Raising a lower bound with T1 and T2 operators, a few at a time: one C–C σ and one π bond and one Si–C σ bond of silylacetylene with its C2–Si bond stretched to 3.30 Å

Silylacetylene (C₂H₄Si, SMILES C#C[SiH3], with its heavy atoms numbered from the left), with its C2–Si bond stretched from 1.85 to 3.30 Å. Bond lengths in Å: C1–C2 1.20. We keep 6 electrons in 6 atom-centred combinations of RHF/def2-SVP orbitals, and freeze the other 24. They are 1 = sp(C1→C2), 2 = sp(C2→C1), 3 = sp(C2→Si), 4 = p(Si→C2), 5 = pz(C1), 6 = pz(C2).

Let a_p and b_p remove an up and a down electron from orbital p, and E_pq = a_p†a_q + b_p†b_q. Then H = Σ h_pq E_pq + ½ Σ (pq|rs) (E_pq E_rs − δ_qr E_ps) is defined by these rounded integrals, with h_pq = h_qp and (pq|rs) = (qp|rs) = (rs|pq). Any others are set to zero. That can drop small repulsion integrals, apart from their mean field, which we add to h. With that and the rounding, this H is only a model of the active space. Energies are in millihartree.
h11 = −2489, h22 = −2685, h33 = −2440, h44 = −1120, h55 = −2158, h66 = −2484, h12 = −810, h13 = 52, h14 = −23, h23 = −57, h24 = 7, h34 = −94, h56 = −140
(11|11) = 854, (11|22) = 595, (11|33) = 360, (11|44) = 145, (11|55) = 634, (11|66) = 442, (22|22) = 858, (22|33) = 513, (22|44) = 173, (22|55) = 437, (22|66) = 643, (33|33) = 610, (33|44) = 227, (33|55) = 284, (33|66) = 532, (44|44) = 383, (44|55) = 130, (44|66) = 186, (55|55) = 617, (55|66) = 355, (66|66) = 624
(12|12) = 15, (13|13) = 30, (15|15) = 91, (16|16) = 4, (23|23) = 16, (25|25) = 4, (26|26) = 91, (34|34) = 7, (35|35) = 4, (36|36) = 70, (56|56) = 7
(11|12) = 12, (11|13) = −95, (11|14) = −7, (11|23) = −3, (11|24) = 9, (11|34) = 4, (11|56) = −4, (22|12) = 12, (22|13) = −25, (22|14) = −4, (22|23) = −4, (22|24) = 15, (22|34) = −3, (22|56) = −4, (33|12) = −17, (33|13) = 50, (33|23) = −18, (33|24) = 2, (33|34) = 3, (33|56) = −19, (44|12) = −4, (44|13) = 17, (44|23) = −10, (44|24) = −3, (44|34) = −3, (44|56) = −3, (55|13) = −66, (55|14) = −5, (55|23) = 6, (55|24) = 5, (55|34) = 4, (55|56) = −11, (66|12) = −3, (66|13) = 10, (66|23) = 11, (66|24) = 7, (66|56) = −11
(12|13) = −8, (12|56) = 7, (13|23) = −6, (13|24) = −2, (13|56) = −3, (15|16) = 9, (15|25) = 8, (15|26) = 31, (15|35) = −16, (15|36) = 11, (15|45) = −2, (15|46) = 2, (16|25) = 4, (16|26) = 8, (16|35) = −2, (16|36) = 8, (24|34) = −2, (25|26) = 10, (25|36) = 3, (26|35) = −9, (26|36) = 47, (35|36) = −10

E₀ is the lowest energy of this finite-basis H for N↑ = 3 up and N↓ = 3 down electrons. Write u_p = a_p†a_p and d_p = b_p†b_p for the occupations. ⟨H⟩ is linear in the moments, the expectation values of normal-ordered products, which make up the reduced density matrices (RDMs). As H is real, we can take the state to be real, so that a product and its adjoint have the same moment. We also average every state over exchanging up and down, so that ⟨d1⟩ = ⟨u1⟩ and so on. Minimizing ⟨H⟩ over all values of the moments that meet a chosen set of necessary conditions is a semidefinite program, and gives a lower bound (the variational 2-RDM method, or bootstrap).

The N-representability conditions that we impose are:
- Sum rules: ⟨(N↑ − 3)X⟩ = ⟨(N↓ − 3)X⟩ = 0, where X is 1, a_p†a_q or b_p†b_q.
- The square O†O has ⟨O†O⟩ ≥ 0 for every real combination O of the operators in a chosen basis, so that their moment matrix ⟨A†B⟩ is positive semidefinite. It has a block for each way of changing N↑ and N↓, up to exchanging them: a†a (with b†b and 1), a†b, aa, ba, a†a†, a†b†, a and a†. Complete blocks give the P (pair), Q (hole pair) and G (particle–hole) conditions.

For a cubic operator O, the three-body terms cancel in the anticommutator {O†, O} = O†O + OO†, which we take as its square. So ⟨{O†, O}⟩ ≥ 0 is one more condition on the same moments (Erdahl). Cubic operators in the basis get blocks of their own, with entries ⟨{A†, B}⟩. The blocks are a†aa (with b†ba) and b†aa, which if complete give the T2 condition, and aaa and baa, which give T1. As in the T2′ condition, block a†aa can also take linear operators L′ and L″, through ⟨(O + L′)†(O + L′) + (O + L″)(O + L″)†⟩ ≥ 0.

This H is small enough to diagonalize, so we do that first. To make a trial state, we take the main kets of the exact lowest state, and optimize and round their amplitudes. This trial state, which we don't normalize, gives an upper bound. In its kets, pq creates the singlet pair a_p†b_q† + a_q†b_p†, and pp creates a_p†b_p†.
ψ = 200|12 33 56⟩ + 188|11 33 56⟩ + 180|12 34 56⟩ + 169|22 33 56⟩ + 168|22 33 55⟩ + 164|12 33 55⟩ + 162|22 34 56⟩ + 160|11 34 56⟩ + 141|11 33 66⟩ + 137|11 33 55⟩ + 134|11 34 66⟩ + 125|12 34 66⟩ + 124|12 33 66⟩ + 122|22 34 55⟩ + 112|12 34 55⟩ + 99|22 34 66⟩ + 94|22 33 66⟩ + 88|11 34 55⟩ + 47|12 44 56⟩ + 46|22 44 56⟩ + 40|11 44 66⟩ + 40|12 44 66⟩ + 39|11 44 56⟩ + 35|22 44 66⟩ + 31|22 44 55⟩ + 27|12 44 55⟩ − 26|14 33 56⟩ − 23|14 33 55⟩ − 22|24 33 55⟩ + 21|12 36 45⟩ + 20|11 44 55⟩ + 19|11 36 45⟩ + 19|22 36 45⟩ − 14|24 33 56⟩ − 13|12 55 66⟩ + 13|15 26 33⟩ − 13|22 55 66⟩ − 12|11 23 55⟩ − 11|11 55 66⟩ + 11|15 26 34⟩ − 10|14 33 66⟩ + 9|13 22 55⟩ − 8|11 22 33⟩ − 8|11 24 55⟩ − 8|33 55 66⟩ − 7|11 22 34⟩ − 7|11 23 56⟩ + 6|14 22 55⟩ − 6|15 33 46⟩ − 6|34 55 66⟩ + 5|11 24 33⟩ − 5|11 24 56⟩ + 5|13 44 56⟩ + 5|23 44 55⟩ + 5|23 44 56⟩ − 5|24 33 66⟩ + 5|26 33 45⟩ + 4|13 44 55⟩ − 4|14 22 33⟩ + 4|14 55 66⟩ + 4|24 55 66⟩ − 3|11 22 56⟩ + 3|15 26 44⟩ − 3|16 22 35⟩
Its energy is U ≈ −9795.347, and its correlation energy, counted from the determinant of its most occupied natural orbitals, is 69. The orbitals hold 1.01, 0.98, 1.38, 0.62, 1.02 and 0.98 electrons, each rounded separately. By the gap we mean U minus the lower bound, and by a gain or loss a rise or fall of the lower bound. We also use E₀ to judge our progress and decide when to stop.

We start with every linear and quadratic operator in the basis. The bound is then −9803.58.

At each step we look for single operators or small groups that would rule out the current minimizer, and shortlist them, mainly by cheap estimates that use ψ. We try each candidate by solving again, and keep the one that raises the bound most per operator. Those that we show or work through are picked afterwards: the winner, and a sample that favours large gains and violations. Choices are made before rounding, and ties or very near ties are broken arbitrarily. Gains, losses and computed bounds follow from the rounded gaps, so a very small gain or loss shows as zero. Moments, matrix entries, weights and other diagnostics are each rounded from unrounded values, so they can disagree in the last digits, or show as zero when small. Numbers are computed in floating point unless they are called proved. Proved bounds are rounded outwards, and the windows between them come from the printed numbers, as do percentages. By the minimizer we mean the optimal moments, taken near their analytic centre if they aren't unique.

The dual solution is a certificate: it writes ⟨H⟩ as the bound plus nonnegative terms, such as weighted squares. A term's slack is its value in ψ, so the slacks add up to the gap and show where the bound, or ψ, falls short. In a tight certificate, an operator's square can therefore have a large weight only if the operator nearly annihilates ψ. A certificate's split into squares isn't unique, so squares that we quote in different places can come from different splits. If a square averages to −v at the minimizer, forcing it up to zero should raise the bound by about kv²/2, where k is its stiffness. A new operator often gains more than that, since it allows other squares too. One extra solve gives the stiffness of every square: 1/k = gᵀ(∇²Φ)⁻¹g, where g is the gradient of that average with respect to the independent moments, and Φ = −μ Σ log det is the interior-point solver's barrier, summed over the blocks and scalar inequalities, at the central path's point with μ = gap/200.

Step 1. The gap is 8.23. We try 26 candidates, and show 8.
Slack in each block or other part of the certificate, leaving out any that rounds to zero: a†a 4.6, a†b 1.1, aa 0.3, ba 1.2, a†a† 0.3, a†b† 0.7.
The off-diagonal moments that lower the minimizer's energy most, relative to ψ, are ⟨a3†b3†b6a6⟩ = −0.018 (−0.008 in ψ; coefficient 140 in ⟨H⟩, counting every term with this moment), ⟨a3†b6†b3a6⟩ = −0.031 (−0.022 in ψ; coefficient 140 in ⟨H⟩) and ⟨a2†b3†b6a6⟩ = −0.007 (−0.002 in ψ; coefficient 188 in ⟨H⟩).
add | lowest eigenvector of the enlarged matrix | eigenvalue −v | eigenvector's square in ψ | k | kv²/2 | gain
b3†a4a3, b4†a6a5, b6†a6a4 | 0.8 b3†a4a3 + 0.5 b4†a6a5 + 0.1 b6†a6a4 | −0.0035 | 0.0021 | 38000 | 0.23 | 0.35
b3†a4a3, b5†a5a4, b6†a6a4 | 0.8 b3†a4a3 + 0.5 b6†a6a4 + 0.4 b5†a5a4 | −0.0042 | 0.0027 | 12000 | 0.11 | 0.19
b3†a4a3, b6†a6a4 | b3†a4a3 + 0.1 b6†a6a4 | −0.0026 | 0.0021 | 25000 | 0.08 | 0.10
b4†a6a5 | b4†a6a5 | −0.00073 | 0.0012 | 48000 | 0.01 | 0.02
b4†a6a5, b6†a5a3 | b4†a6a5 + 0.08 b6†a5a3 | −0.0021 | 0.0017 | 37000 | 0.08 | 0.12
a6a4a1, a6a4a2, a5a4a3 | a5a4a3 − 0.08 a6a4a2 − 0.07 a6a4a1 | −0.00073 | 0.000089 | 250000 | 0.07 | 0.13
b4a4a3 | b4a4a3 | −0.0014 | 0.0010 | 100000 | 0.10 | 0.16
b3a6a4, b5a6a5 | b5a6a5 + 0.08 b3a6a4 | −0.0012 | 0.0017 | 53000 | 0.04 | 0.05
We keep b4a4a3, which takes three electrons from sp(C2→Si) and p(Si→C2).

Step 2. The gap is 8.07. We try 30 candidates, and show 9.
(a) The minimizer has ⟨a3†b4†b5a5⟩ = −0.019 (−0.005 in ψ; coefficient 0 in ⟨H⟩) and ⟨u4⟩ = 0.313 (0.309 in ψ). For A = b4a4a3, B = b5a5a4, C = b6a5a3 and D = b6a6a3,
⟨{A†, A}⟩ = 1 − ⟨u3⟩ − 2⟨u4⟩ + ⟨u3u4⟩ + ⟨u3d4⟩ + ⟨u4d4⟩ = 0
⟨{A†, B}⟩ = −⟨a3†b4†b5a5⟩ = 0.0191, ⟨{B†, B}⟩ = 1 − ⟨u4⟩ − 2⟨u5⟩ + ⟨u4u5⟩ + ⟨u4d5⟩ + ⟨u5d5⟩ = 0.148
⟨{A†, C}⟩ = ⟨a4†b4†b6a5⟩ = 0.0133, ⟨{B†, C}⟩ = ⟨a3†b6†b5a4⟩ = 0.170, ⟨{C†, C}⟩ = 1 − ⟨u3⟩ − ⟨u5⟩ − ⟨u6⟩ + ⟨u3u5⟩ + ⟨u3d6⟩ + ⟨u5d6⟩ = 0.294
⟨{A†, D}⟩ = ⟨a4†b4†b6a6⟩ = 0.004, ⟨{B†, D}⟩ = 0, ⟨{C†, D}⟩ = −⟨a5†a6⟩ + ⟨u3a5†a6⟩ + ⟨d6a5†a6⟩ = 0.083, ⟨{D†, D}⟩ = 1 − ⟨u3⟩ − 2⟨u6⟩ + ⟨u3u6⟩ + ⟨u3d6⟩ + ⟨u6d6⟩ = 0.15
So O = A − 0.3B + 0.2C − 0.1D has ⟨{O†, O}⟩ = −0.0041, against 0.0021 in ψ.
Adding b6a5a3, b6a6a3 and b5a5a4 would give the enlarged matrix the lowest eigenvalue −0.0041, whose eigenvector's square has stiffness 39000, which suggests a gain of 0.33. They gain 0.62, and separately they gain 0.10, 0.02 and 0.44.
(b) The minimizer has ⟨u4⟩ = 0.313 (0.309 in ψ) and ⟨a3†b4†b5a5⟩ = −0.019 (−0.005 in ψ; coefficient 0 in ⟨H⟩). For A = b4a4a3 and B = b5a5a4,
⟨{A†, A}⟩ = 1 − ⟨u3⟩ − 2⟨u4⟩ + ⟨u3u4⟩ + ⟨u3d4⟩ + ⟨u4d4⟩ = 0
⟨{A†, B}⟩ = −⟨a3†b4†b5a5⟩ = 0.019, ⟨{B†, B}⟩ = 1 − ⟨u4⟩ − 2⟨u5⟩ + ⟨u4u5⟩ + ⟨u4d5⟩ + ⟨u5d5⟩ = 0.15
So O = A − 0.1B has ⟨{O†, O}⟩ = −0.0023, against 0.0015 in ψ.
Adding b5a5a4 would give eigenvalue −0.0024 and stiffness 82000, so we expect 0.24. It gains 0.44.
Gains from other candidates: b3†a4a3 and b6†a6a4 → 0.11; b4a2a1 → 0.13; b4a3a1 → 0.09; b3a3a2 → 0.07; b4a4a2 → 0.08; b5a6a3 → 0.09; b6a5a4 → 0.07.
We keep b5a5a4, which takes three electrons from p(Si→C2) and pz(C1). The new certificate has b5a5a4 in the square of b4a4a3 − 0.07 b5a5a4, with weight 344.

Step 3. The gap is 7.63. We try 48 candidates, and show 7.
Terms with most slack, taking at most one from each block: the square of a2†a6 + b2†b6 + 0.75 a1†a6 + 0.75 b1†b6 + … with weight 58 has 0.8; the square of b4a4a3 − 0.07 b5a5a4 with weight 344 has 0.36.
The minimizer has ⟨u4⟩ = 0.314 (0.309 in ψ). For A = b4a4a3, B = b5a5a4 and C = b4a3a1,
⟨{A†, A}⟩ = 1 − ⟨u3⟩ − 2⟨u4⟩ + ⟨u3u4⟩ + ⟨u3d4⟩ + ⟨u4d4⟩ = 0.00073
⟨{A†, B}⟩ = −⟨a3†b4†b5a5⟩ = 0.0105, ⟨{B†, B}⟩ = 1 − ⟨u4⟩ − 2⟨u5⟩ + ⟨u4u5⟩ + ⟨u4d5⟩ + ⟨u5d5⟩ = 0.15
⟨{A†, C}⟩ = ⟨a1†a4⟩ − ⟨u3a1†a4⟩ − ⟨d4a1†a4⟩ = 0.0110, ⟨{B†, C}⟩ = 0, ⟨{C†, C}⟩ = 1 − ⟨u1⟩ − ⟨u3⟩ − ⟨u4⟩ + ⟨u1u3⟩ + ⟨u1d4⟩ + ⟨u3d4⟩ = 0.30
So O = A − 0.07B − 0.04C has ⟨{O†, O}⟩ = −0.00041, against 0.00082 in ψ.
Adding b4a3a1 would give eigenvalue −0.00041 and stiffness 1100000, so we expect 0.09. It gains 0.12.
Other candidates:
add | eigenvector | −v | in ψ | k | kv²/2 | gain
b3†a4a3, b5†a5a4, b6†a6a4 | 0.7 b3†a4a3 + 0.5 b6†a6a4 + 0.4 b5†a5a4 | −0.0030 | 0.0028 | 14000 | 0.06 | 0.11
b3†a5a3, b4†a5a4, b6†a6a5 | 0.7 b6†a6a5 + 0.6 b3†a5a3 + 0.4 b4†a5a4 | −0.0026 | 0.0026 | 12000 | 0.04 | 0.08
a6a2a1, a6a3a2, a6a4a3 | 0.7 a6a2a1 + 0.7 a6a4a3 − 0.05 a6a3a2 | −0.0010 | 0.00025 | 250000 | 0.13 | 0.18
b4a2a1 | 0.9 b4a4a3 + 0.4 b4a2a1 − 0.06 b5a5a4 | −0.00066 | 0.00076 | 460000 | 0.10 | 0.22
b6a5a3, b6a5a4, b3a6a5 | 0.9 b3a6a5 + 0.3 b5a5a4 − 0.3 b6a5a3 − 0.2 b4a4a3 + … | −0.0028 | 0.0013 | 34000 | 0.13 | 0.35
b4a6a5 | 0.9 b4a4a3 − 0.3 b4a6a5 − 0.06 b5a5a4 | −0.00092 | 0.00073 | 130000 | 0.06 | 0.19
We keep b4a2a1, which takes three electrons from sp(C1→C2), sp(C2→C1) and p(Si→C2).

Step 4. The gap is 7.41. We try 48 candidates, and show 7.
The minimizer has ⟨u4⟩ = 0.314 (0.309 in ψ). For A = b4a4a3, B = b4a6a5 and C = b5a5a4,
⟨{A†, A}⟩ = 1 − ⟨u3⟩ − 2⟨u4⟩ + ⟨u3u4⟩ + ⟨u3d4⟩ + ⟨u4d4⟩ = 0.0010
⟨{A†, B}⟩ = ⟨a3†a4†a6a5⟩ = 0.0030, ⟨{B†, B}⟩ = 1 − ⟨u4⟩ − ⟨u5⟩ − ⟨u6⟩ + ⟨u4d5⟩ + ⟨u4d6⟩ + ⟨u5u6⟩ = 0.0062
⟨{A†, C}⟩ = −⟨a3†b4†b5a5⟩ = 0.0095, ⟨{B†, C}⟩ = −⟨a4†b5†b4a6⟩ = 0.003, ⟨{C†, C}⟩ = 1 − ⟨u4⟩ − 2⟨u5⟩ + ⟨u4u5⟩ + ⟨u4d5⟩ + ⟨u5d5⟩ = 0.15
So O = A − 0.4B − 0.06C has ⟨{O†, O}⟩ = −0.00086, against 0.00084 in ψ.
Adding b4a6a5 would give eigenvalue −0.00090 and stiffness 100000, so we expect 0.04. It gains 0.11.
Other candidates:
add | eigenvector | −v | in ψ | k | kv²/2 | gain
b3†a4a3, b5†a5a3, b6†a5a3, b6†a6a4 | 0.9 b3†a4a3 − 0.3 b6†a5a3 + 0.3 b6†a6a4 − 0.1 b5†a5a3 | −0.0045 | 0.0013 | 30000 | 0.30 | 0.39
b3†a4a3, b5†a5a4, b6†a6a4 | 0.7 b3†a4a3 + 0.5 b6†a6a4 + 0.4 b5†a5a4 | −0.0027 | 0.0028 | 15000 | 0.05 | 0.08
a5a4a1, a6a3a2, a6a4a3 | a6a4a3 − 0.08 a5a4a1 − 0.03 a6a3a2 | −0.00059 | 0.00056 | 210000 | 0.04 | 0.05
b6a5a3, b5a6a3, b6a5a4, b3a6a5 | 0.7 b3a6a5 − 0.6 b6a5a3 + 0.4 b5a6a3 + 0.2 b5a5a4 + … | −0.0047 | 0.0011 | 18000 | 0.20 | 0.52
b6a5a3, b6a5a4, b3a6a5 | 0.9 b3a6a5 + 0.3 b5a5a4 − 0.3 b6a5a3 − 0.2 b4a4a3 + … | −0.0027 | 0.0013 | 37000 | 0.13 | 0.36
b5a6a3 | b4a4a3 + 0.3 b4a2a1 − 0.2 b5a5a4 + 0.08 b5a6a3 | −0.00076 | 0.00081 | 300000 | 0.09 | 0.12
We keep b6a5a3, b5a6a3, b6a5a4 and b3a6a5. To see why b6a5a3 and b5a6a3 go together, note that b6a5a3|12 33 56⟩ = b5a6a3|12 33 56⟩. So this ket of ψ is annihilated by b6a5a3 − b5a6a3. Its square averages to 0.0041 in ψ, against 0.30 for b6a5a3 alone. The new certificate has b5a6a3 in the square of b4a4a3 + 0.5 b3a6a5 − 0.36 b6a5a3 + 0.24 b5a6a3 + …, with weight 259.

Step 5. The gap is 6.89. We try 48 candidates, and show 9.
The minimizer has ⟨u1u6⟩ = 0.251 (0.255 in ψ) and ⟨u4⟩ = 0.313 (0.309 in ψ). For A = a6a2a1, B = a6a4a3 and C = a6a3a2,
⟨{A†, A}⟩ = 1 − ⟨u1⟩ − ⟨u2⟩ − ⟨u6⟩ + ⟨u1u2⟩ + ⟨u1u6⟩ + ⟨u2u6⟩ = 0.0009
⟨{A†, B}⟩ = ⟨a1†a2†a4a3⟩ = −0.00093, ⟨{B†, B}⟩ = 1 − ⟨u3⟩ − ⟨u4⟩ − ⟨u6⟩ + ⟨u3u4⟩ + ⟨u3u6⟩ + ⟨u4u6⟩ = 0.0012
⟨{A†, C}⟩ = ⟨a1†a3⟩ − ⟨u2a1†a3⟩ − ⟨u6a1†a3⟩ = 0.0110, ⟨{B†, C}⟩ = ⟨a2†a4⟩ − ⟨u3a2†a4⟩ − ⟨u6a2†a4⟩ = 0.0080, ⟨{C†, C}⟩ = 1 − ⟨u2⟩ − ⟨u3⟩ − ⟨u6⟩ + ⟨u2u3⟩ + ⟨u2u6⟩ + ⟨u3u6⟩ = 0.24
So O = A + 0.8B − 0.1C has ⟨{O†, O}⟩ = −0.00090, against 0.00090 in ψ.
Adding a6a2a1, a6a3a2 and a6a4a3 would give eigenvalue −0.00068 and stiffness 270000, so we expect 0.06. They gain 0.07, though none of them helps alone.
Other candidates:
add | eigenvector | −v | in ψ | k | kv²/2 | gain
a5a2a1, a6a4a1 | a5a2a1 + 0.08 a6a4a1 | −0.00042 | 0.00068 | 200000 | 0.02 | 0.02
a5a2a1, a5a4a2 | a5a2a1 + 0.08 a5a4a2 | −0.00037 | 0.00064 | 210000 | 0.01 | 0.02
a6a2a1, a5a3a2, a5a4a2 | a6a2a1 − 0.06 a5a4a2 + 0.04 a5a3a2 | −0.00058 | 0.00033 | 240000 | 0.04 | 0.07
b3a2a1 | 0.7 b3a2a1 + 0.6 b3a6a5 + 0.3 b4a2a1 + 0.2 b4a4a3 + … | −0.0010 | 0.00048 | 180000 | 0.09 | 0.17
b3a4a2 | 0.8 b4a4a3 + 0.3 b3a6a5 + 0.3 b4a2a1 − 0.02 b3a4a2 + … | −0.000086 | 0.00052 | 1900000 | 0.01 | 0.03
b5a6a4, b6a6a4, b4a6a5 | 0.5 b4a6a5 + 0.4 b6a6a4 + 0.4 b3a6a5 + 0.4 b5a6a4 + … | −0.0035 | 0.0015 | 10000 | 0.06 | 0.23
b6a6a4 | 0.7 b3a6a5 − 0.6 b6a5a3 + 0.3 b6a6a4 + 0.2 b5a6a3 + … | −0.0010 | 0.0015 | 73000 | 0.04 | 0.09
b6a6a4, b4a6a5 | 0.6 b4a6a5 + 0.5 b3a6a5 + 0.4 b6a6a4 − 0.4 b6a5a3 + … | −0.0024 | 0.0014 | 20000 | 0.06 | 0.15
We keep b3a2a1, which takes three electrons from sp(C1→C2), sp(C2→C1) and sp(C2→Si).

Step 6. The gap is 6.72. We try 48 candidates, and show 7.
(a) The minimizer has ⟨u4⟩ = 0.314 (0.309 in ψ). For A = b4a4a3 and B = b3a4a3,
⟨{A†, A}⟩ = 1 − ⟨u3⟩ − 2⟨u4⟩ + ⟨u3u4⟩ + ⟨u3d4⟩ + ⟨u4d4⟩ = 0.0010
⟨{A†, B}⟩ = −⟨a3†a4⟩ + ⟨d3a3†a4⟩ + ⟨d4a3†a4⟩ = 0.00281, ⟨{B†, B}⟩ = 1 − 2⟨u3⟩ − ⟨u4⟩ + ⟨u3u4⟩ + ⟨u3d3⟩ + ⟨u3d4⟩ = 0.0044
So O = A − 0.6B has ⟨{O†, O}⟩ = −0.00079, against 0.0018 in ψ.
Adding b3a4a3 would give eigenvalue −0.0012 and stiffness 90000, so we expect 0.06. It gains 0.15.
(b) The minimizer has ⟨u4⟩ = 0.314 (0.309 in ψ) and ⟨a3†b4†b6a5⟩ = 0.011 (0.008 in ψ; coefficient 0 in ⟨H⟩). For A = b4a4a3, B = b5a6a4, C = b6a5a4 and D = b5a5a4,
⟨{A†, A}⟩ = 1 − ⟨u3⟩ − 2⟨u4⟩ + ⟨u3u4⟩ + ⟨u3d4⟩ + ⟨u4d4⟩ = 0.00098
⟨{A†, B}⟩ = −⟨a3†b4†b5a6⟩ = −0.00881, ⟨{B†, B}⟩ = 1 − ⟨u4⟩ − ⟨u5⟩ − ⟨u6⟩ + ⟨u4u6⟩ + ⟨u4d5⟩ + ⟨u5d6⟩ = 0.2899
⟨{A†, C}⟩ = −⟨a3†b4†b6a5⟩ = −0.01144, ⟨{B†, C}⟩ = ⟨a5†b6†b5a6⟩ = 0.31959, ⟨{C†, C}⟩ = 1 − ⟨u4⟩ − ⟨u5⟩ − ⟨u6⟩ + ⟨u4u5⟩ + ⟨u4d6⟩ + ⟨u5d6⟩ = 0.3556
⟨{A†, D}⟩ = −⟨a3†b4†b5a5⟩ = 0.0075, ⟨{B†, D}⟩ = −⟨a5†a6⟩ + ⟨u4a5†a6⟩ + ⟨d5a5†a6⟩ = −0.0841, ⟨{C†, D}⟩ = −⟨a5†a6⟩ + ⟨d4a5†a6⟩ + ⟨d5a5†a6⟩ = −0.0852, ⟨{D†, D}⟩ = 1 − ⟨u4⟩ − 2⟨u5⟩ + ⟨u4u5⟩ + ⟨u4d5⟩ + ⟨u5d5⟩ = 0.149
So O = A − 0.55B + 0.5C − 0.1D has ⟨{O†, O}⟩ = −0.00069, against 0.0013 in ψ.
Adding b5a6a4 would give eigenvalue −0.0014 and stiffness 40000, so we expect 0.04. It gains 0.10.
Gains from other candidates: a5a2a1 and a6a4a1 → 0.01; a5a4a1, a5a4a2 and a5a4a3 → 0.10; a5a3a2 and a6a4a3 → 0.01; b5a5a3 → 0.12; b6a6a4 and b4a6a5 → 0.29.
We keep b3a4a3, which takes three electrons from sp(C2→Si) and p(Si→C2).

Step 7. The gap is 6.57. We try 48 candidates, and show 8.
(a) The minimizer has ⟨u3u5⟩ = 0.3453 (0.3485 in ψ) and ⟨u4⟩ = 0.3121 (0.3093 in ψ). For A = a5a4a3, B = a5a4a1 and C = a5a4a2,
⟨{A†, A}⟩ = 1 − ⟨u3⟩ − ⟨u4⟩ − ⟨u5⟩ + ⟨u3u4⟩ + ⟨u3u5⟩ + ⟨u4u5⟩ = 0.00071
⟨{A†, B}⟩ = −⟨a1†a3⟩ + ⟨u4a1†a3⟩ + ⟨u5a1†a3⟩ = 0.0098, ⟨{B†, B}⟩ = 1 − ⟨u1⟩ − ⟨u4⟩ − ⟨u5⟩ + ⟨u1u4⟩ + ⟨u1u5⟩ + ⟨u4u5⟩ = 0.24
⟨{A†, C}⟩ = −⟨a2†a3⟩ + ⟨u4a2†a3⟩ + ⟨u5a2†a3⟩ = 0.0106, ⟨{B†, C}⟩ = −⟨a1†a2⟩ + ⟨u4a1†a2⟩ + ⟨u5a1†a2⟩ = −0.09, ⟨{C†, C}⟩ = 1 − ⟨u2⟩ − ⟨u4⟩ − ⟨u5⟩ + ⟨u2u4⟩ + ⟨u2u5⟩ + ⟨u4u5⟩ = 0.26
So O = A − 0.06B − 0.06C has ⟨{O†, O}⟩ = −0.00059, against 0.00032 in ψ.
Adding a5a4a1, a5a4a2 and a5a4a3 would give eigenvalue −0.00059 and stiffness 260000, so we expect 0.05. They gain 0.08, though none of them helps alone.
(b) The minimizer has ⟨u3d6⟩ = 0.311 (0.321 in ψ) and ⟨u3u5⟩ = 0.3453 (0.3485 in ψ). For A = b6a5a3, B = b5a6a3, C = b6a6a4 and D = b6a5a4,
⟨{A†, A}⟩ = 1 − ⟨u3⟩ − ⟨u5⟩ − ⟨u6⟩ + ⟨u3u5⟩ + ⟨u3d6⟩ + ⟨u5d6⟩ = 0.28949
⟨{A†, B}⟩ = ⟨a5†b6†b5a6⟩ = 0.31992, ⟨{B†, B}⟩ = 1 − ⟨u3⟩ − ⟨u5⟩ − ⟨u6⟩ + ⟨u3u6⟩ + ⟨u3d5⟩ + ⟨u5d6⟩ = 0.3557
⟨{A†, C}⟩ = ⟨a3†a5†a6a4⟩ = 0.2095, ⟨{B†, C}⟩ = ⟨a3†b5†b6a4⟩ = 0.2292, ⟨{C†, C}⟩ = 1 − ⟨u4⟩ − 2⟨u6⟩ + ⟨u4u6⟩ + ⟨u4d6⟩ + ⟨u6d6⟩ = 0.2000
⟨{A†, D}⟩ = −⟨a3†a4⟩ + ⟨u5a3†a4⟩ + ⟨d6a3†a4⟩ = 0.0145, ⟨{B†, D}⟩ = 0, ⟨{C†, D}⟩ = −⟨a5†a6⟩ + ⟨u4a5†a6⟩ + ⟨d6a5†a6⟩ = −0.098, ⟨{D†, D}⟩ = 1 − ⟨u4⟩ − ⟨u5⟩ − ⟨u6⟩ + ⟨u4u5⟩ + ⟨u4d6⟩ + ⟨u5d6⟩ = 0.354
So O = A − 0.7B − 0.3C − 0.12D has ⟨{O†, O}⟩ = −0.0010, against 0.0019 in ψ.
Adding b6a6a4 would give eigenvalue −0.0013 and stiffness 49000, so we expect 0.04. It gains 0.13.
Gains from other candidates: a4a3a1 and a6a5a4 → 0.04; b3a3a1 → 0.03; b3a3a2 → 0.04; b4a3a2 → 0.03; b6a6a4 and b4a6a5 → 0.21; b2a6a5 → 0.04.
We keep b6a6a4, which takes three electrons from p(Si→C2) and pz(C2). The new certificate has b6a6a4 in the square of b3a6a5 + 0.93 b3a2a1 − 0.74 b6a5a3 + 0.32 b6a6a4 + 0.08 b5a5a4 + …, with weight 99, and its cross terms with b6a6a4 supply 4.9 of the coefficient 14 of ⟨a5†b5†b6a6⟩ in ⟨H⟩.

Step 8. The gap is 6.44. We try 48 candidates, and show 7.
add | eigenvector | −v | in ψ | k | kv²/2 | gain
a5a4a1, a5a4a2, a5a4a3 | a5a4a3 − 0.06 a5a4a1 − 0.06 a5a4a2 | −0.00058 | 0.00032 | 260000 | 0.04 | 0.07
b3a4a1 | 0.5 b6a5a3 + 0.4 b4a4a3 − 0.4 b4a2a1 − 0.08 b3a4a1 + … | −0.00021 | 0.00095 | 130000 | <0.01 | 0.01
b5a5a1 | 0.7 b3a2a1 + 0.5 b3a6a5 − 0.3 b4a4a3 + 0.04 b5a5a1 + … | −0.00025 | 0.00051 | 710000 | 0.02 | 0.05
b6a5a2 | 0.7 b3a2a1 + 0.5 b3a6a5 − 0.3 b4a4a3 + 0.03 b6a5a2 + … | −0.00021 | 0.00044 | 620000 | 0.01 | 0.04
b5a5a3 | 0.7 b4a4a3 + 0.4 b6a5a3 − 0.3 b6a6a4 − 0.3 b5a5a3 + … | −0.0013 | 0.0011 | 73000 | 0.06 | 0.16
b6a6a3 | 0.8 b4a4a3 − 0.4 b6a6a4 − 0.3 b3a4a3 − 0.2 b6a6a3 + … | −0.0014 | 0.0012 | 52000 | 0.05 | 0.12
b4a6a5 | 0.5 b4a6a5 − 0.5 b4a4a3 − 0.4 b6a5a3 + 0.3 b6a6a4 + … | −0.00091 | 0.0010 | 34000 | 0.01 | 0.08
We keep b5a5a3, which takes three electrons from sp(C2→Si) and pz(C1). The new certificate has b5a5a3 in the square of b4a4a3 + 0.46 b6a5a3 − 0.27 b3a2a1 − 0.16 b5a5a3 + …, with weight 196, and its cross terms with b5a5a3 supply −28 of the coefficient −76 of ⟨d3a5†a6⟩ in ⟨H⟩.

Step 9. The gap is 6.28. We try 48 candidates, and show 6.
Gains from some candidates: b5†a4a3, b6†a4a2 and b6†a4a3 → 0.01; a5a2a1 and a6a2a1 → 0.00; a6a3a1 and a6a4a3 → 0.00; a5a4a2, a6a4a2 and a5a4a3 → 0.15; b4a4a1 → 0.05; b6a6a3 → 0.09.
A larger group can help where its members can't. So when progress is slow, we may also add many of a block's operators at once, and repeatedly drop those that the certificate needs least. Of the groups along the way that are small enough for one step (never over 14) and keep over 15% of the gain that the pruning starts with, we take the one that gains most per operator. Blocks that are hardly violated or lack fewer than four operators are left out. A dash means that the operators added gain too little to be worth pruning, or that pruning left no such group. In blocks a†aa, b†aa and baa the pruning starts from only 64 of the missing operators.
block | lowest eigenvalue if complete | missing operators | gain from all | group left by pruning | its gain | per operator
a†aa | −0.012 | 318 | 5.62 | – | – | –
b†aa | −0.0049 | 90 | 3.90 | b1†a6a1, b2†a6a2, b2†a5a3, b2†a6a3, b2†a6a4, b3†a5a3, b3†a6a3, b3†a5a4, b3†a6a4, b4†a5a3, b4†a6a3, b5†a4a3 | 0.59 | 0.049
aaa | −0.0016 | 20 | 0.47 | a6a2a1, a5a3a1, a5a3a2 | 0.15 | 0.050
baa | −0.0045 | 79 | 4.18 | b3a3a1, b3a5a1, b2a6a1, b3a6a1, b1a3a2, b3a3a2, b3a4a2, b1a6a2, b3a5a3, b3a6a3, b3a5a4, b3a6a4, b4a6a4, b5a6a5 | 0.79 | 0.056
We keep b6a6a3, which takes three electrons from sp(C2→Si) and pz(C2).

Step 10. The gap is 6.19. We try 48 candidates, and show 10.
add | eigenvector | −v | in ψ | k | kv²/2 | gain
a6a2a1, a5a3a2, a5a4a2 | a6a2a1 − 0.06 a5a4a2 + 0.04 a5a3a2 | −0.00049 | 0.00031 | 250000 | 0.03 | 0.06
a6a2a1, a5a4a2 | a6a2a1 − 0.06 a5a4a2 | −0.000086 | 0.00092 | 200000 | <0.01 | 0.01
b3a3a1 | 0.7 b3a4a3 − 0.4 b3a6a5 − 0.4 b3a2a1 − 0.09 b3a3a1 + … | −0.00030 | 0.00056 | 88000 | <0.01 | 0.02
b4a4a1 | 0.6 b4a2a1 − 0.6 b4a4a3 + 0.4 b3a4a3 − 0.1 b4a4a1 + … | −0.00058 | 0.00068 | 190000 | 0.03 | 0.05
b6a6a1 | 0.8 b3a2a1 + 0.5 b3a6a5 − 0.2 b5a6a3 + 0.05 b6a6a1 + … | −0.00039 | 0.00067 | 320000 | 0.02 | 0.06
b1a3a2 | 0.6 b3a2a1 + 0.6 b3a6a5 − 0.4 b6a5a3 − 0.03 b1a3a2 + … | −0.00021 | 0.00089 | 1400000 | 0.03 | 0.08
b3a3a2 | 0.7 b3a4a3 − 0.4 b3a2a1 − 0.3 b3a6a5 − 0.1 b3a3a2 + … | −0.00049 | 0.00047 | 88000 | 0.01 | 0.04
b6a5a2 | 0.7 b3a2a1 + 0.5 b3a6a5 − 0.3 b5a6a3 + 0.04 b6a5a2 + … | −0.00027 | 0.00054 | 300000 | 0.01 | 0.04
b5a6a2 | 0.8 b3a2a1 + 0.5 b3a6a5 + 0.2 b3a4a3 + 0.04 b5a6a2 + … | −0.00033 | 0.00058 | 440000 | 0.02 | 0.06
b6a6a2 | 0.7 b3a2a1 + 0.5 b3a6a5 + 0.4 b4a4a3 − 0.022 b6a6a2 + … | −0.000061 | 0.00033 | 1000000 | <0.01 | 0.02
We keep b1a3a2, which takes three electrons from sp(C1→C2), sp(C2→C1) and sp(C2→Si).

Step 11. The gap is 6.11. We try 48 candidates, and show 7.
(a) The minimizer has ⟨u4⟩ = 0.3128 (0.3093 in ψ) and ⟨u3u5⟩ = 0.3461 (0.3485 in ψ). For A = a5a4a3, B = a6a4a1 and C = a6a4a2,
⟨{A†, A}⟩ = 1 − ⟨u3⟩ − ⟨u4⟩ − ⟨u5⟩ + ⟨u3u4⟩ + ⟨u3u5⟩ + ⟨u4u5⟩ = 0.00076
⟨{A†, B}⟩ = ⟨a1†a6†a5a3⟩ = 0.0093, ⟨{B†, B}⟩ = 1 − ⟨u1⟩ − ⟨u4⟩ − ⟨u6⟩ + ⟨u1u4⟩ + ⟨u1u6⟩ + ⟨u4u6⟩ = 0.24
⟨{A†, C}⟩ = ⟨a2†a6†a5a3⟩ = 0.0116, ⟨{B†, C}⟩ = −⟨a1†a2⟩ + ⟨u4a1†a2⟩ + ⟨u6a1†a2⟩ = −0.099, ⟨{C†, C}⟩ = 1 − ⟨u2⟩ − ⟨u4⟩ − ⟨u6⟩ + ⟨u2u4⟩ + ⟨u2u6⟩ + ⟨u4u6⟩ = 0.25
So O = A − 0.07B − 0.07C has ⟨{O†, O}⟩ = −0.00074, against 0.000066 in ψ.
Adding a6a4a1, a6a4a2 and a5a4a3 would give eigenvalue −0.00074 and stiffness 300000, so we expect 0.08. They gain 0.14, though none of them helps alone.
(b) The minimizer has ⟨a1†b3†b1a3⟩ = −0.007 (0.001 in ψ; coefficient 60 in ⟨H⟩) and ⟨u1d3⟩ = 0.347 (0.352 in ψ). For A = b3a2a1, B = b1a3a2, C = b2a3a1 and D = b3a4a3,
⟨{A†, A}⟩ = 1 − ⟨u1⟩ − ⟨u2⟩ − ⟨u3⟩ + ⟨u1u2⟩ + ⟨u1d3⟩ + ⟨u2d3⟩ = 0.00087
⟨{A†, B}⟩ = −⟨a1†b3†b1a3⟩ = 0.00664, ⟨{B†, B}⟩ = 1 − ⟨u1⟩ − ⟨u2⟩ − ⟨u3⟩ + ⟨u1d2⟩ + ⟨u1d3⟩ + ⟨u2u3⟩ = 0.26501
⟨{A†, C}⟩ = ⟨a2†b3†b2a3⟩ = 0.00601, ⟨{B†, C}⟩ = ⟨a1†b2†b1a2⟩ = 0.27154, ⟨{C†, C}⟩ = 1 − ⟨u1⟩ − ⟨u2⟩ − ⟨u3⟩ + ⟨u1u3⟩ + ⟨u1d2⟩ + ⟨u2d3⟩ = 0.27952
⟨{A†, D}⟩ = ⟨a1†a2†a4a3⟩ = −0.00068, ⟨{B†, D}⟩ = −⟨a1†b2†b4a3⟩ = −0.00714, ⟨{C†, D}⟩ = −⟨a1†b2†b3a4⟩ = −0.00868, ⟨{D†, D}⟩ = 1 − 2⟨u3⟩ − ⟨u4⟩ + ⟨u3u4⟩ + ⟨u3d3⟩ + ⟨u3d4⟩ = 0.0035
So O = A − 0.9B + 0.85C + 0.5D has ⟨{O†, O}⟩ = −0.00047, against 0.0030 in ψ.
Adding b2a3a1 would give eigenvalue −0.0010 and stiffness 240000, so we expect 0.12. It gains 0.18.
Gains from other candidates: b4a4a1 → 0.08; b3a3a2 → 0.07; b3a4a2 → 0.04; b5a6a2 → 0.07; b2a4a3 → 0.03.
We keep b2a3a1, which takes three electrons from sp(C1→C2), sp(C2→C1) and sp(C2→Si). Note that b2a3a1|12 33 56⟩ = b1a3a2|12 33 56⟩. So this ket of ψ is annihilated by b2a3a1 − b1a3a2. Its square averages to 0.0016 in ψ, against 0.27 for b2a3a1 alone. The new certificate has b2a3a1 in the square of b6a5a3 + 0.87 b1a3a2 − 0.84 b2a3a1 − 0.61 b5a6a3 + …, with weight 94.

Step 12. The gap is 5.93. We try 48 candidates, and show 10.
Off the diagonal, the energy is lowered most by ⟨a2†b3†b6a6⟩ = −0.009 (−0.002 in ψ; coefficient 188 in ⟨H⟩), ⟨a1†b5†b1a5⟩ = −0.015 (−0.011 in ψ; coefficient 182 in ⟨H⟩), ⟨a2†b6†b2a6⟩ = −0.015 (−0.011 in ψ; coefficient 182 in ⟨H⟩) and ⟨a3†b6†b3a6⟩ = −0.026 (−0.022 in ψ; coefficient 140 in ⟨H⟩).
add | eigenvector | −v | in ψ | k | kv²/2 | gain
a6a2a1, a5a3a2, a5a4a2 | a6a2a1 − 0.06 a5a4a2 + 0.05 a5a3a2 | −0.00064 | 0.00031 | 250000 | 0.05 | 0.08
a6a3a1, a6a4a3 | a6a4a3 − 0.08 a6a3a1 | −0.00019 | 0.00064 | 210000 | <0.01 | 0.00
b1a3a1 | 0.6 b3a6a5 + 0.6 b3a2a1 − 0.4 b4a4a3 + 0.018 b1a3a1 + … | −0.000054 | 0.00066 | 2300000 | <0.01 | 0.02
b3a3a1 | 0.8 b3a4a3 − 0.4 b3a2a1 − 0.3 b3a6a5 − 0.1 b3a3a1 + … | −0.00079 | 0.0010 | 66000 | 0.02 | 0.07
b4a3a1 | 0.7 b4a4a3 + 0.5 b3a4a3 − 0.4 b4a2a1 − 0.08 b4a3a1 + … | −0.00030 | 0.00061 | 110000 | <0.01 | 0.01
b4a4a1 | 0.7 b4a2a1 − 0.4 b4a4a3 − 0.4 b3a2a1 − 0.1 b4a4a1 + … | −0.00095 | 0.0010 | 140000 | 0.06 | 0.10
b6a6a1 | 0.7 b3a2a1 − 0.4 b1a3a2 + 0.3 b2a3a1 + 0.07 b6a6a1 + … | −0.00058 | 0.0013 | 290000 | 0.05 | 0.09
b3a3a2 | 0.8 b3a4a3 − 0.4 b3a2a1 − 0.3 b4a2a1 − 0.1 b3a3a2 + … | −0.00086 | 0.00075 | 71000 | 0.03 | 0.08
b5a6a2 | 0.7 b3a2a1 + 0.4 b3a6a5 − 0.3 b1a3a2 + 0.04 b5a6a2 + … | −0.00046 | 0.0011 | 410000 | 0.04 | 0.09
b2a4a3 | 0.5 b2a4a3 + 0.4 b3a2a1 + 0.4 b3a6a5 − 0.4 b4a4a3 + … | −0.00039 | 0.0010 | 160000 | 0.01 | 0.04
We keep b4a4a1, which takes three electrons from sp(C1→C2) and p(Si→C2). Note that (b4a2a1)†|14 33 56⟩ = −(b4a4a1)†|12 33 56⟩. These kets have amplitudes −26 and 200 in ψ, so they cancel in the adjoint of b4a2a1 − 0.13 b4a4a1. Its square averages to 0.0012 in ψ, against 0.0033 for b4a2a1 alone. The new certificate has b4a4a1 in the square of b4a4a3 − 0.92 b4a2a1 + 0.68 b3a2a1 + 0.18 b4a4a1 + …, with weight 72, and its cross terms with b4a4a1 supply 24 of the coefficient 28 of ⟨a2†a4⟩ in ⟨H⟩.

Step 13. The gap is 5.83. We try 48 candidates, and show 9.
add | eigenvector | −v | in ψ | k | kv²/2 | gain
a6a2a1, a5a3a1, a5a3a2 | a6a2a1 − 0.08 a5a3a1 + 0.08 a5a3a2 | −0.00090 | 0.000083 | 310000 | 0.13 | 0.17
a6a3a1, a5a4a3 | a5a4a3 − 0.06 a6a3a1 | −0.000068 | 0.00093 | 190000 | <0.01 | 0.00
b2a4a1 | 0.8 b4a4a3 − 0.4 b4a2a1 − 0.3 b3a4a3 − 0.03 b2a4a1 + … | −0.00020 | 0.00079 | 900000 | 0.02 | 0.05
b5a6a2 | 0.7 b3a2a1 + 0.4 b3a6a5 − 0.3 b1a3a2 + 0.05 b5a6a2 + … | −0.00051 | 0.0010 | 450000 | 0.06 | 0.11
b6a6a1 | 0.7 b3a2a1 − 0.4 b1a3a2 + 0.3 b2a3a1 + 0.07 b6a6a1 + … | −0.00059 | 0.0011 | 330000 | 0.06 | 0.11
b3a3a2 | 0.8 b3a4a3 − 0.4 b3a6a5 − 0.4 b3a2a1 − 0.1 b3a3a2 + … | −0.00065 | 0.00065 | 68000 | 0.01 | 0.07
b4a4a2 | 0.8 b3a4a3 + 0.5 b4a2a1 − 0.2 b4a4a1 − 0.1 b4a4a2 + … | −0.00028 | 0.00071 | 110000 | <0.01 | 0.02
b1a6a5 | 0.5 b6a5a3 + 0.4 b1a3a2 − 0.4 b2a3a1 + 0.2 b1a6a5 + … | −0.00016 | 0.00058 | 330000 | <0.01 | 0.01
b2a6a5 | 0.5 b1a3a2 − 0.5 b2a3a1 − 0.4 b2a6a5 + 0.4 b6a5a3 + … | −0.00076 | 0.00074 | 130000 | 0.04 | 0.07
We keep b5a6a2, which takes three electrons from sp(C2→C1), pz(C1) and pz(C2).

Step 14. The gap is 5.72. We try 48 candidates, and show 5.
Slack by part: a†a 3.1, a†b 0.6, aa 0.2, ba 0.6, a†a† 0.1, a†b† 0.5, baa 0.6.
Terms with most slack: the square of u1 + d1 + 0.85 u5 − 2.49 + … with weight 332 has 0.7; the square of b3a2a1 + 0.88 b3a6a5 − 0.48 b6a5a3 + 0.46 b4a4a3 + … with weight 217 has 0.32.
Gains from some candidates: a6a2a1, a6a4a1 and a5a3a2 → 0.04; a6a2a1, a5a3a2 and a5a4a2 → 0.06; a6a2a1 and a5a4a2 → 0.01; b3a4a2 → 0.07; b6a5a2 → 0.03.
We again add many operators at once and prune them. In blocks a†aa, b†aa and baa the pruning starts from only 64 of the missing operators.
block | lowest eigenvalue if complete | missing operators | gain from all | group left by pruning | its gain | per operator
a†aa | −0.011 | 318 | 5.06 | – | – | –
b†aa | −0.0051 | 90 | 3.36 | – | – | –
aaa | −0.0016 | 20 | 0.38 | a6a4a1, a6a4a2, a5a4a3 | 0.16 | 0.053
baa | −0.0050 | 74 | 3.62 | b2a2a1, b1a3a1, b3a3a1, b5a6a1, b3a3a2, b3a4a2, b5a5a2 | 0.54 | 0.077
We keep b2a2a1, b1a3a1, b3a3a1, b5a6a1, b3a3a2, b3a4a2 and b5a5a2.

In tables, O combines the new operators, and perhaps some already in the basis, so that its square has a negative average at the minimizer.

Steps 15 and 16, showing only what we keep:
step | gap | add | O | ⟨{O†, O}⟩ | in ψ | gain
15 | 5.18 | b4a3a1 | (no short one found with round coefficients and a sizeable violation) | – | – | 0.14
16 | 5.04 | b1a4a3 | b4a4a3 + 0.3 b4a2a1 + 0.3 b1a4a3 − 0.15 b5a5a3 + 0.14 b6a5a4 + 0.04 b5a6a3 | −0.00028 | 0.00077 | 0.08

At steps 1, 10 and 15 we also tried adding many operators at once and pruning them, but got no better small group. With 25 operators added, the bound is −9800.31 and the gap is 4.96. We stop here to keep the program small.

To judge what completing one block would gain, we can add up kv²/2 over the negative eigenvectors that it would have at the last minimizer:
block | lowest eigenvalue | Σ kv²/2 | gain
a†aa | −0.0088 | 14 | 4.30
b†aa | −0.0038 | 2.2 | 2.66
aaa | −0.0016 | 0.39 | 0.45
baa | −0.0038 | 2.3 | 2.86
Completing every cubic block would leave a gap of 0.657.

The sum-of-squares certificate for the conditions that we chose, rounded to rational numbers and verified in exact arithmetic, proves E₀ ≥ −9800.31. These are some of its main squares:
weight | operator | slack
679 | u1 + 0.85 d1 + 0.45 u5 − 1.71 + … | 0.4
360 | b4a4a3 − 0.19 b1a3a2 + 0.19 b2a3a1 − 0.15 b3a4a3 + … | 0.1
293 | b3a2a1 + 0.67 b3a6a5 − 0.2 b6a5a3 + 0.19 b3a3a2 + … | 0.2
207 | b2a2a1 − 0.4 b3a6a5 + 0.2 b6a5a3 − 0.16 b6a6a4 + … | 0.2
113 | b3a3a1 + 0.58 b3a6a5 − 0.48 b3a4a2 + 0.43 b5a5a2 + … | 0.2
70 | b1a3a2 − 0.97 b2a3a1 + 0.97 b6a5a3 − 0.71 b5a6a3 + … | 0.1
Note that b3a3a1|11 33 56⟩ = b3a4a2|12 34 56⟩. These kets have amplitudes 188 and 180 in ψ, so they cancel in b3a3a1 − b3a4a2. Its square averages to 0.081 in ψ, against 0.22 for b3a3a1 alone.

With the trial state, we have proved −9800.31 ≤ E₀ ≤ −9795.34, a window of 4.97, or 7.2% of ψ's correlation energy. Our earlier diagonalization gave E₀ ≈ −9795.81, so the lower bound is off by 4.50 and the upper by 0.47.